A stack of two layers of electrons and holes

Fermions with the Coulomb interaction fill parallel planes, each with density 1/(πr_s²) and a neutralizing background in that plane, with no tunnelling. In Hartree units, we bound the ground-state energy per particle, ε, for d = 10, 20 and 50.

Layer | Height z | Charge | r_s | Flavours | Mass
1 | 0 | −1 | 15 | 1 | 1
2 | d | 1 | 30 | 6 | 0.5

Bounds on ε are rounded outwards (lower ones down, upper ones up). Gaps and the trial's gain come from the printed numbers.

A layer with ν flavours has kinetic energy at least t = 1/(ν m r_s²), and its Fermi sea has the exchange energy −8/(3π√ν r_s). From above, each layer is independently a sea, a polarized sea or a crystal (a polarized determinant of Gaussians on a triangular lattice). Let x be its share of the particles.

Layer | Share x | t | Exchange | Best state | Kinetic | Potential
1 | 4/5 | 0.00444 | −0.0566 | crystal | 0.00890 | −0.06627
2 | 1/5 | 0.000370 | −0.0116 | crystal | 0.00445 | −0.03313
So Σxt = 0.00363 and ε ≤ −0.0516.

From below (Onsager, Lieb–Narnhofer), smear each charge of layer i, and its background, over a ball of radius Rᵢ, and let zᵢⱼ be the layers' distances. By Newton's theorem that can only lower repulsion, and leaves attraction alone if Rᵢ + Rⱼ ≤ zᵢⱼ. The smeared energy is positive, once the self-energies 3x/(5R) are added. A sheet's potential is −2πn|z|, so unsmearing the backgrounds costs xᵢ⟨|zᵢⱼ + h − h′| − zᵢⱼ⟩/r_s,j² for each ordered pair of layers, h and h′ being heights in their balls. Within a layer that's 18xR/(35r_s²). For hollow shells 3/5 and 18/35 become 1/2 and 2/3.

d = 10 | 1 | 2
R | 6.5 | 3.5
R/r_s | 0.43 | 0.12
self-energy | 0.07385 | 0.03429
own background | 0.01189 | 0.00040
Opposite charges about touch for 1–2 (6.5 + 3.5 ≤ 10). No two layers' balls overlap. So ε ≥ 0.00363 − 0.10814 − 0.01229, which certifies −0.1168.

d = 20 | 1 | 2
R | 11.7 | 8.3
R/r_s | 0.78 | 0.28
self-energy | 0.04103 | 0.01446
own background | 0.02139 | 0.00095
Opposite charges about touch for 1–2 (11.7 + 8.3 ≤ 20). No two layers' balls overlap. So ε ≥ 0.00363 − 0.05549 − 0.02234, which certifies −0.0742.

d = 50 | 1 | 2
R | 16.2 | 32.4
R/r_s | 1.1 | 1.1
self-energy | 0.02963 | 0.00370
own background | 0.02962 | 0.00370
Opposite charges about touch for 1–2 (16.2 + 32.4 ≤ 50). No two layers' balls overlap. So ε ≥ 0.00363 − 0.03333 − 0.03332, which certifies −0.0631.

ε ≥ | d = 10 | d = 20 | d = 50
equal shells | −0.1090 (R = 5) | −0.0716 (R = 10) | −0.0674 (R = 14.1)
unequal shells | −0.1024 | −0.0713 | −0.0657
unequal balls | −0.1168 | −0.0742 | −0.0631
best gap/0.0552, the trial's gain over Σxt | 92% | 36% | 21%